Local energies of the spin-½ Heisenberg chain with a field along x

Each site n ∈ ℤ has a spin Sₙ of length ½ (ħ = 1), and

H = Σₙ [Sₙ·Sₙ₊₁ − 0.5 Sˣₙ].

Bound the ground-state energy per site, e, by Barta's inequality with Jastrow functions.

Bounds are rounded outwards (lower ones down, upper ones up), but a fraction's decimal after ≈ is rounded to the nearest. Gaps come from the printed bounds.

No pattern of turns by π about z, repeating every one or two sites, makes all off-diagonal elements negative. So replace each by minus its size, which gives an energy e′ ≤ e. The gaps below include e − e′. The ground state is then nonnegative, so for any ψ > 0, e′ is an average of the local energy Hψ/ψ per site over configurations, and at least its minimum.

For ψ = 1 the local energy is 0 on the repeated pattern ↑, −1 on ↑↓, −2/3 on ↑↑↓ and −0.5 on ↑↑↑↓, and a search of all patterns finds nothing lower than −1.

For ψ = Πₙ u^(2 SᶻₙSᶻₙ₊₁), lowering Sᶻₙ and raising Sᶻₙ₊₁ multiplies ψ by u^(−2Sᶻₙ₋₁ + 2Sᶻₙ₊₂); lowering Sᶻₙ, by u^(−2Sᶻₙ₋₁ − 2Sᶻₙ₊₁) (with the values before the move).

pattern | local energy | at u = 3/4
↑ | 0.25 − 0.25u⁻² | −0.1944
↑↓ | −0.25 − 0.75u² | −0.6719
↑↑↓ | −7/12 − (1/12)u² | −0.6302
↑↑↑↓ | −0.375 − 0.0625(u⁻² + u²) | −0.5213
↑↑↓↓ | −0.25 − 0.25u⁻² | −0.6944

Each piece of the local energy depends on at most four consecutive spins, so a configuration is a path through overlapping words, and the lowest is a cycle. The table shows a few, including the lowest from a search of them all, the pattern ↑↑↓↓, so e ≥ −25/36 ≈ −0.6944. In units of 1/576, the pieces that depend on a word's last spin and on none later add up to −112 on ↑↑↑↑, −288 on ↑↑↑↓, −513 on ↑↑↓↑, −512 on ↑↑↓↓, −288 on ↑↓↑↑, −387 on ↑↓↑↓, −288 on ↑↓↓↑, −112 on ↑↓↓↓, −112 on ↓↑↑↑, −288 on ↓↑↑↓, −387 on ↓↑↓↑, −288 on ↓↑↓↓, −512 on ↓↓↑↑, −513 on ↓↓↑↓, −288 on ↓↓↓↑, −112 on ↓↓↓↓. With V equal to −1 on ↑↑↑, −113 on ↑↑↓, 0 on ↑↓↑, −1 on ↑↓↓, −1 on ↓↑↑, 0 on ↓↑↓, −113 on ↓↓↑, −1 on ↓↓↓, adding V(word without its first spin) − V(word without its last) brings each to −400 or more.

For ψ = Πₙ u^(2 SᶻₙSᶻₙ₊₁) v^(2 SᶻₙSᶻₙ₊₂) w^(2 SᶻₙSᶻₙ₊₃), lowering Sᶻₙ and raising Sᶻₙ₊₁ multiplies ψ by u^(−2Sᶻₙ₋₁ + 2Sᶻₙ₊₂) v^(−2Sᶻₙ₋₂ + 2Sᶻₙ₋₁ − 2Sᶻₙ₊₂ + 2Sᶻₙ₊₃) w^(−2Sᶻₙ₋₃ + 2Sᶻₙ₋₂ − 2Sᶻₙ₊₃ + 2Sᶻₙ₊₄); lowering Sᶻₙ, by u^(−2Sᶻₙ₋₁ − 2Sᶻₙ₊₁) v^(−2Sᶻₙ₋₂ − 2Sᶻₙ₊₂) w^(−2Sᶻₙ₋₃ − 2Sᶻₙ₊₃).

pattern | local energy | at u = 5/8, v = 8/9, w = 24/25
↑ | 0.25 − 0.25u⁻²v⁻²w⁻² | −0.6289
↑↓ | −0.25 − 0.5u²v⁻⁴w⁴ − 0.25u²v⁻²w² | −0.6296
↑↑↓ | −1/12 − (1/6)w⁻² − (1/3)v²w⁻⁴ − (1/12)u²v²w⁻² | −0.6022
↑↑↑↓ | −0.0625(u⁻²v²w⁻² + u²v²w²) − 0.125v⁻² − 0.25w² | −0.5436
↑↑↓↓↑↓ | −0.25 − (1/12)(u⁻²v⁴w⁻⁴ + w² + v²w⁻² + u²w⁻⁴ + u²w⁻²) | −0.6287
↑↑↑↑↓↓↓↓ | −0.125(u⁻² + u⁻²w²) | −0.6149
↑↑↓↑↓↓↑↓ | −0.25 − 0.25w⁻² − 0.125(u²w⁻⁴ + u²w⁻²) | −0.63174

With words of eight spins, the search finds no cycle below the pattern ↑↑↓↑↓↓↑↓, so e ≥ −0.6318.

A matrix-product state of bond dimension 32 gives e ≤ −0.457. Each row below optimizes one factor for every product of z components of its type and of even degree. The factors printed above were simplified, so a row of the same type can do better. A gap is the distance to −0.457 as a fraction of |e| ≈ 0.457.

products | factors | e ≥ | gap | some lowest patterns | time
pairs, distance ≤ 1 | 1 | −0.684 | 50% | ↑↓, ↑↑↓↓ | 0.01 s
pairs, distance ≤ 2 | 2 | −0.656 | 44% | ↑↓, ↑↑↓↓, ↑↑↑↓↓↓ | 0.01 s
pairs, distance ≤ 3 | 3 | −0.628 | 37% | ↑, ↑↓, ↑↑↓↓↑↓ | 0.01 s
pairs, distance ≤ 4 | 4 | −0.627 | 37% | ↑, ↑↓, ↑↑↓↓ | 0.01 s
pairs, distance ≤ 5 | 5 | −0.625 | 37% | ↑, ↑↓, ↑↑↓↓↑↓ | 0.04 s
pairs, distance ≤ 6 | 6 | −0.625 | 37% | ↑, ↑↓, ↑↑↓↓ | 0.2 s
degree ≤ 4, distance ≤ 5 | 15 | −0.614 | 34% | ↑↓, ↑↑↓↓, ↑↑↓↑↓↑↓↓ | 0.2 s
degree ≤ 4, distance ≤ 6 | 26 | −0.613 | 34% | ↑↓, ↑↑↓↓, ↑↓↓↓↓ | 0.6 s

So local energies and that state give −0.613 ≤ e ≤ −0.457. The lower bound comes from the optimized factors of the row “degree ≤ 4, distance ≤ 6”, by a separate certificate that is not printed. For comparison, locally translation-invariant density matrices on six spins give e ≥ −0.474 (0.1 s), a gap of 0.017, which is 9.2 times narrower than the 0.156 of local energies. Altogether, with those density matrices, −0.474 ≤ e ≤ −0.457.